One electron on the bare nuclei of C₅H₆N₂O (SMILES OCc1ncccn1)

The 14 nuclei of C₅H₆N₂O are fixed by this idealized Z-matrix, in bohr and degrees:
O1
C2 O1 2.7
C3 C2 2.85 O1 112.5
N4 C3 2.55 C2 117 O1 0
C5 N4 2.55 C3 116 C2 180
C6 C5 2.6 N4 123.5 C3 0
C7 C6 2.6 C5 115.5 N4 0
N8 C7 2.55 C6 123.5 C5 0
H9 O1 1.85 C2 105 C3 0
H10 C2 2.05 O1 108 H9 −121
H11 C2 2.05 O1 108 H9 121
H12 C5 2.05 N4 115.5 C3 180
H13 C6 2.05 C5 122 N4 180
H14 C7 2.05 C6 121 C5 180
One nonrelativistic electron in ℝ³ has H = −½Δ − Σ Zᵢ/rᵢ in atomic units. We enclose the deepest levels of this ion, C₅H₆N₂O⁵⁷⁺.

Bounds are rounded outwards (lower ones down, upper ones up). Percentages come from the printed numbers.

Near a nucleus Z, the other 13 attract by Φ + U₁ + U₂ + …, where the multipole Uₗ has the angular mean square (Mₗrˡ)²/(2l+1), so M₁ is the field. Its 1s level should be near e = −Z²/2 − Φ. Distances are shown rounded, but all sums use them unrounded.
O1: Φ = 6/2.7 + 6/4.62 + 7/5.05 + 6/7.60 + 6/9.32 + 6/8.93 + 7/6.93 + 1/1.85 + 2×1/3.86 + 1/8.65 + 1/11.3 + 1/10.7 ≈ 9.382, so e ≈ −41.382. The fields, 0.82 from C2, 0.29 from H9, 0.28 from C3, 0.27 from N4 and 9 more, combine to M₁ = 1.77; M₂ = 0.362 and M₃ = 0.164.
C2: Φ = 8/2.7 + 6/2.85 + 2×7/4.61 + 2×6/6.93 + 6/7.95 + 1/3.65 + 2×1/2.05 + 2×1/8.50 + 1/10.0 ≈ 12.179, so e ≈ −30.179. The fields, 1.1 from O1, 0.74 from C3, 0.33 from N8, 0.33 from N4 and 9 more, combine to M₁ = 1.41; M₂ = 0.374 and M₃ = 0.283.
C3: Φ = 8/4.62 + 6/2.85 + 7/2.55 + 6/4.33 + 6/5.10 + 6/4.31 + 7/2.53 + 1/4.35 + 2×1/4.03 + 1/6.15 + 1/7.15 + 1/6.14 ≈ 14.498, so e ≈ −32.498. The fields, 1.1 from N8, 1.1 from N4, 0.74 from C2, 0.38 from O1 and 9 more, combine to M₁ = 0.684; M₂ = 0.720 and M₃ = 0.333.
N4: Φ = 8/5.05 + 6/4.61 + 2×6/2.55 + 6/4.54 + 6/5.13 + 7/4.51 + 1/3.82 + 2×1/5.94 + 1/3.90 + 1/6.39 + 1/7.18 ≈ 12.788, so e ≈ −37.288. The fields, 0.92 from C3, 0.92 from C5, 0.34 from N8, 0.31 from O1 and 9 more, combine to M₁ = 1.68; M₂ = 0.605 and M₃ = 0.232.
C5: Φ = 8/7.60 + 6/6.93 + 6/4.33 + 7/2.55 + 6/2.6 + 6/4.40 + 7/5.13 + 1/6.28 + 2×1/8.09 + 1/2.05 + 1/4.08 + 1/6.30 ≈ 12.387, so e ≈ −30.387. The fields, 1.1 from N4, 0.89 from C6, 0.32 from C3, 0.31 from C7 and 9 more, combine to M₁ = 1.75; M₂ = 0.602 and M₃ = 0.286.
C6: Φ = 8/9.32 + 6/7.95 + 6/5.10 + 2×7/4.54 + 2×6/2.6 + 1/8.33 + 2×1/8.86 + 2×1/4.06 + 1/2.05 ≈ 11.816, so e ≈ −29.816. The fields, 0.89 from C5, 0.89 from C7, 0.34 from N4, 0.34 from N8 and 9 more, combine to M₁ = 1.77; M₂ = 0.528 and M₃ = 0.255.
C7: Φ = 8/8.93 + 6/6.93 + 6/4.31 + 7/5.13 + 6/4.40 + 6/2.6 + 7/2.55 + 1/8.44 + 2×1/7.55 + 1/6.30 + 1/4.09 + 1/2.05 ≈ 12.210, so e ≈ −30.210. The fields, 1.1 from N8, 0.89 from C6, 0.32 from C3, 0.31 from C5 and 9 more, combine to M₁ = 1.77; M₂ = 0.593 and M₃ = 0.284.
N8: Φ = 8/6.93 + 6/4.61 + 6/2.53 + 7/4.51 + 6/5.13 + 6/4.54 + 6/2.55 + 1/6.87 + 2×1/5.16 + 1/7.18 + 1/6.40 + 1/3.90 ≈ 12.313, so e ≈ −36.813. The fields, 0.94 from C3, 0.92 from C7, 0.34 from N4, 0.29 from C6 and 9 more, combine to M₁ = 1.89; M₂ = 0.589 and M₃ = 0.250.

Cutting space into disjoint balls and their exterior, with Neumann conditions, lowers every level. For a nucleus alone in a ball of radius d, the slopes of hydrogen's regular s and p solutions at Zd give floors, in units of Z²: O (d = 1) has its first two levels above −0.501×64 and −0.159×64; N (d = 0.8) has its first two levels above −0.503×49 and −0.181×49; C (d = 0.8) has its first two levels above −0.509×36 and −0.193×36; H (d = 0.5) has no level under −3.056. In C3's ball the others attract by at most Σ Z/(distance − 0.8) ≈ 8/3.82 + 6/2.05 + 7/1.75 + 6/3.53 + 6/4.30 + 6/3.51 + 7/1.73 + 1/3.55 + 2×1/3.23 + 1/5.35 + 1/6.35 + 1/5.34, which rounds up to 19.4. The exterior's potential is harmonic, so it is lowest on some ball's surface. For each ball, here are that attraction, the floors under its first two levels, and the floor under the potential on its surface.
ball | others | first | second | surface
O1 | 12.7 | −44.8 | −22.9 | −20.7
C2 | 16.0 | −34.4 | −23.0 | −23.5
C3 | 19.4 | −37.8 | −26.4 | −26.9
N4 | 16.6 | −41.3 | −25.5 | −25.4
C5 | 16.3 | −34.7 | −23.3 | −23.8
C6 | 15.4 | −33.8 | −22.4 | −22.9
C7 | 16.1 | −34.5 | −23.1 | −23.6
N8 | 16.0 | −40.7 | −24.9 | −24.8
H9 (the worst H) | 16.0 | −19.1 | – | −18.0
So at most 8 levels lie under ρ = −26.9, set by C3's surface, and the ground energy is at least −44.8, against −1682 for the united atom.

With that count, Temple's lower bound lies about σ²/(−26.9 − e) under the energy of a trial function with variance σ². A plain 1s has σ² ≈ M₁²/Z² + 9M₂²/2Z⁴ + 45M₃²/Z⁶. The factor 1 + Σ Uₗ(1/(lZ²) + r/((l+1)Z)), over l ≤ L, cancels those multipoles and gains about 9M₁²/4Z⁴ + 15M₂²/2Z⁶ + 525M₃²/8Z⁸.
O1: σ² ≈ 1.77²/64 + 0.362²/910 + 0.164²/5825 ≈ 0.049, and with every remainder bounded it is at most 0.050, costing 0.050/14.5 = 0.0034. Polarizing gains 0.0017 + 3.7×10⁻⁶ + 1.1×10⁻⁷, and leaves σ² ≤ 0.00023, 2.9×10⁻⁵, 2.3×10⁻⁵ for L = 1, 2, 3.
C2: σ² ≈ 1.41²/36 + 0.374²/288 + 0.283²/1037 ≈ 0.056, and with every remainder bounded it is at most 0.057, costing 0.057/3.28 = 0.017. Polarizing gains 0.0035 + 2.2×10⁻⁵ + 3.1×10⁻⁶, and leaves σ² ≤ 0.00075, 0.00022, 0.00012 for L = 1, 2, 3.
C3: σ² ≈ 0.684²/36 + 0.720²/288 + 0.333²/1037 ≈ 0.015, and with every remainder bounded it is at most 0.016, costing 0.016/5.60 = 0.0029. Polarizing gains 0.00081 + 8.3×10⁻⁵ + 4.3×10⁻⁶, and leaves σ² ≤ 0.0021, 0.00015, 2.2×10⁻⁵ for L = 1, 2, 3.
N4: σ² ≈ 1.68²/49 + 0.605²/534 + 0.232²/2614 ≈ 0.058, and with every remainder bounded it is at most 0.059, costing 0.059/10.4 = 0.0057. Polarizing gains 0.0026 + 2.3×10⁻⁵ + 6.1×10⁻⁷, and leaves σ² ≤ 0.00081, 8.5×10⁻⁵, 5.7×10⁻⁵ for L = 1, 2, 3.
C5: σ² ≈ 1.75²/36 + 0.602²/288 + 0.286²/1037 ≈ 0.086, and with every remainder bounded it is at most 0.088, costing 0.088/3.49 = 0.025. Polarizing gains 0.0053 + 5.8×10⁻⁵ + 3.2×10⁻⁶, and leaves σ² ≤ 0.0019, 0.00037, 0.00026 for L = 1, 2, 3.
C6: σ² ≈ 1.77²/36 + 0.528²/288 + 0.255²/1037 ≈ 0.088, and with every remainder bounded it is at most 0.089, costing 0.089/2.92 = 0.030. Polarizing gains 0.0054 + 4.5×10⁻⁵ + 2.5×10⁻⁶, and leaves σ² ≤ 0.0016, 0.00034, 0.00026 for L = 1, 2, 3.
C7: σ² ≈ 1.77²/36 + 0.593²/288 + 0.284²/1037 ≈ 0.088, and with every remainder bounded it is at most 0.089, costing 0.089/3.31 = 0.027. Polarizing gains 0.0054 + 5.7×10⁻⁵ + 3.2×10⁻⁶, and leaves σ² ≤ 0.0019, 0.00037, 0.00027 for L = 1, 2, 3.
N8: σ² ≈ 1.89²/49 + 0.589²/534 + 0.250²/2614 ≈ 0.074, and with every remainder bounded it is at most 0.074, costing 0.074/9.91 = 0.0075. Polarizing gains 0.0033 + 2.2×10⁻⁵ + 7.1×10⁻⁷, and leaves σ² ≤ 0.00082, 0.00013, 8.8×10⁻⁵ for L = 1, 2, 3.

Lehmann's method treats the 8 functions together: if (H−λ)(H−ρ) is negative on the span of m of them, m levels lie between λ and ρ. Terms between sites are bounded by Cauchy–Schwarz. This and Ritz's upper bounds take 1.5 s of interval arithmetic. The table has each level's enclosure without polarization, its widths before rounding as L grows, and the best enclosure.
level | near | L=0 | widths at L=1, 2, 3 | best | width/Φ
1 | O1 | [−41.3852, −41.3817] | 2×10⁻⁵, 2×10⁻⁶, 1×10⁻⁶ | [−41.383491, −41.383488] | 3×10⁻⁵%
2 | N4 | [−37.2941, −37.2884] | 8×10⁻⁵, 7×10⁻⁶, 5×10⁻⁶ | [−37.291115, −37.291109] | 5×10⁻⁵%
3 | N8 | [−36.8206, −36.8131] | 8×10⁻⁵, 1×10⁻⁵, 8×10⁻⁶ | [−36.816505, −36.816496] | 7×10⁻⁵%
4 | C3 | [−32.5011, −32.4983] | 0.0004, 3×10⁻⁵, 4×10⁻⁶ | [−32.499244, −32.499239] | 3×10⁻⁵%
5 | C5 | [−30.412, −30.386] | 0.0005, 0.0001, 7×10⁻⁵ | [−30.39209, −30.39201] | 0.0006%
6 | C7 | [−30.237, −30.210] | 0.0005, 0.0001, 8×10⁻⁵ | [−30.21571, −30.21562] | 0.0007%
7 | C2 | [−30.197, −30.179] | 0.0002, 6×10⁻⁵, 3×10⁻⁵ | [−30.18269, −30.18264] | 0.0004%
8 | C6 | [−29.847, −29.816] | 0.0005, 0.0001, 8×10⁻⁵ | [−29.82196, −29.82187] | 0.0008%

The N levels spread over at least 0.474, from N4 up to N8. The C levels spread over at least 2.67, from C3 up to C6. To more digits C7's e is in [−30.2101242, −30.2101241], so level 6 lies between 0.00549 and 0.00559 below it. The balls' −44.8 was 8.3% too low.